Casimir inequalities for a spin-½ Heisenberg strip with three sites, two triangles and one pentagon per cell

Each cell n ∈ ℤ has spins aₙ, bₙ and cₙ of length ½ (ħ = 1), and

H = Σₙ [aₙ·bₙ + aₙ·cₙ + cₙ·bₙ₊₁ + bₙ·aₙ₊₁ + bₙ·cₙ₊₁ + cₙ·aₙ₊₂].

Bound the ground-state energy per cell, e, in exact rationals by adding angular momenta.

Bounds and percentage ranges are rounded outwards (lower ends down, upper ends up), but a fraction's decimal after ≈ is rounded to the nearest. The gap and percentages come from the printed bounds.

Averaged over n, let x = ⟨aₙ·bₙ⟩, y = ⟨aₙ·cₙ + cₙ·bₙ₊₁⟩/2, z = ⟨bₙ·aₙ₊₁⟩ and u = ⟨bₙ·cₙ₊₁ + cₙ·aₙ₊₂⟩/2, so that e = x + 2y + z + 2u. A block here is two groups of spins, with one coupling inside each and one between them. The pairs in a group of total length A add up to [A(A + 1) − Σs(s + 1)]/2, and groups of lengths A ≥ B have a scalar product in [−B(A + 1), AB]. A block's lowest level, averaged over its images under the lattice's symmetries, is a linear inequality on the means, and a linear program combines these.

Single bonds give x ≥ −3/4, y ≥ −3/4, z ≥ −3/4 and u ≥ −3/4, so e ≥ −3/4 − 3/2 − 3/4 − 3/2 = −9/2 = −4.5.

Blocks of three spins:
- a₁·(b₁ + c₁) ≥ −½×(1 + 1), so x + y ≥ −1 (the last optimum had −3/2).
- (b₁ + a₂ + c₂)² ≥ 3/4 (spin ½ or more) puts its three pairs' sum at or above (3/4 − 3×3/4)/2, so y + z + u ≥ −3/4 (was −9/4).
- c₂·(b₁ + a₄) ≥ −½×(1 + 1), so u ≥ −1/2 (was −3/4).
Then e = (x + y) + (y + z + u) + u ≥ −1 − 3/4 − 1/2 = −9/4 = −2.25. An optimal point is x = −1/2, y = −1/2, z = 1/4, u = −1/2.

Blocks of four spins:
- b₂·(c₁ + a₂ + c₃) ≥ −½×(3/2 + 1), so x + y + u ≥ −5/4 (was −3/2).
Then e = (x + y + u) + (y + z + u) ≥ −5/4 − 3/4 = −2. An optimal point is x = −3/4, y = −1/4, z = −1/4, u = −1/4. Such blocks of five or six gain nothing in x, y, z and u alone.

Bring in the uncoupled p = ⟨bₙ·cₙ + cₙ·aₙ₊₁⟩/2, q = ⟨aₙ·aₙ₊₁ + bₙ·bₙ₊₁⟩/2, r = ⟨aₙ·cₙ₊₁ + cₙ·bₙ₊₂⟩/2 and t = ⟨cₙ·cₙ₊₂⟩, which must cancel in the end:
- With c₁ + a₂ + a₃ + c₃ of length 0, 1 or 2, 4 b₂·(c₁ + a₂ + a₃ + c₃) + c₁·a₂ + c₁·a₃ + c₁·c₃ + a₂·a₃ + a₂·c₃ + a₃·c₃ is at least 0 − 3/2 = −3/2, −4 − 1/2 = −9/2 or −6 + 3/2 = −9/2, so 4x + 5y + 4z + 5u + p + q + r + t ≥ −9/2.
- c₂·(b₁ + a₂ + b₃ + a₄) ≥ −½×(2 + 1), so y + u ≥ −3/4.
- With c₁ + a₃ + c₃ of length ½ or 3/2, −3 a₂·(c₁ + a₃ + c₃) + c₁·a₃ + c₁·c₃ + a₃·c₃ is at least −3/4 − 3/4 = −3/2 or −9/4 + 3/4 = −3/2, so y + u − 3p − 3q − 3r + t ≥ −3/2.
- c₁·c₃ ≤ ½×½, so t ≤ 1/4.
Then e = (1/4)(4x + 5y + 4z + 5u + p + q + r + t) + (2/3)(y + u) + (1/12)(y + u − 3p − 3q − 3r + t) − (1/3)t ≥ −9/8 − 1/2 − 1/8 − 1/12 = −11/6 ≈ −1.8333. An optimal point is x = −29/60, y = −1/4, z = 3/20, u = −1/2, p = 13/60, q = −7/60, r = 7/30, t = 1/4.

All two-group blocks of up to six among nine consecutive spins (ordered a₁, b₁, c₁, a₂, …), with 16 unknowns, give e ≥ −1.7977 from 11 inequalities, a separate certificate that is not printed. The uncoupled p, q, r and t were picked with hindsight, by trying subsets of the means in this program's certificate.

From above, take products of blocks in which two groups at full length are coupled to their least total spin. The projection theorem gives the moments, and a bond between blocks has their product. Periods of 1, 2 and 3 cells were searched.
- Single spins, repeated every two cells: point a₁, b₂, c₂ up and b₁, c₁, a₂ down. Then x = −1/4, y = −1/4, z = 1/4 and u = −1/4, so e ≤ −1.
- Pairs, repeated every two cells: couple a₁ with b₁ to a singlet, so that ⟨a₁·b₁⟩ = −3/4; likewise c₁ with b₂; likewise a₂ with c₂. Then x = (−3/4 + 0)/2 = −3/8, y = (2×0 − 2×3/4)/4 = −3/8, z = 0 and u = 0, so e ≤ −9/8 = −1.125.
- Up to four spins, repeated every two cells: couple b₁ + c₁ (spin 1) with a₁ to total spin ½, pointing up, so that, for example, ⟨a₁·b₁⟩ = −1/2, ⟨bᶻ₁⟩ = 1/3 and ⟨aᶻ₁⟩ = −1/6; likewise b₂ + c₂ with a₂, pointing down. Then x = −1/2, y = (−2×1/2 − 2×1/9)/4 = −11/36, z = 1/18 and u = (−2×1/9 − 2×1/18)/4 = −1/12, so e ≤ −11/9 ≈ −1.2222.

Numerically, locally translation-invariant density matrices on 11 spins certify e ≥ −1.669 (1 s for the best cluster tried), and a matrix-product state of bond dimension 32 certifies e ≤ −1.586 (2 s). The gap between the rational bounds −1.7977 (from all two-group blocks) and −11/9 is 0.575, about 36% of |e| ≈ 1.586. By the numerical bounds, the rational lower bound's own error is 22 to 37% of that gap.

The matrix-product state has x = −0.482, y = −0.311, z = 0.129, u = −0.306, p = 0.177, q = −0.101, r = 0.170 and t = 0.185 (uncertified). Its excess over −11/6, which includes its own error, is the sum of each inequality's slack times its multiplier:

inequality | slack | multiplier | product
4x + 5y + 4z + 5u + p + q + r + t ≥ −9/2 | 0.434 | 1/4 | 0.109
y + u ≥ −3/4 | 0.133 | 2/3 | 0.089
y + u − 3p − 3q − 3r + t ≥ −3/2 | 0.330 | 1/12 | 0.028
t ≤ 1/4 | 0.065 | 1/3 | 0.022

These products, from the rounded means, add up to 0.248.

With coupling J on the u bonds, e = x + 2y + z + 2Ju. Keep to coupled pairs. Other blocks then matter too:
- c₁·(a₁ + b₂) ≥ −½×(1 + 1), so y ≥ −1/2.
- a₂·(b₁ + b₂ + c₂) ≥ −½×(3/2 + 1), so x + y + z ≥ −5/4.

J | optimal x, y, z, u | e ≥
0 to 1/2 | −1/2, −1/2, −1/4, 0 | −7/4
1/2 to 1 | −3/4, −1/4, −1/4, −1/4 | −3/2 − (1/2)J
1 to 4 | −1/2, −1/4, 0, −1/2 | −1 − J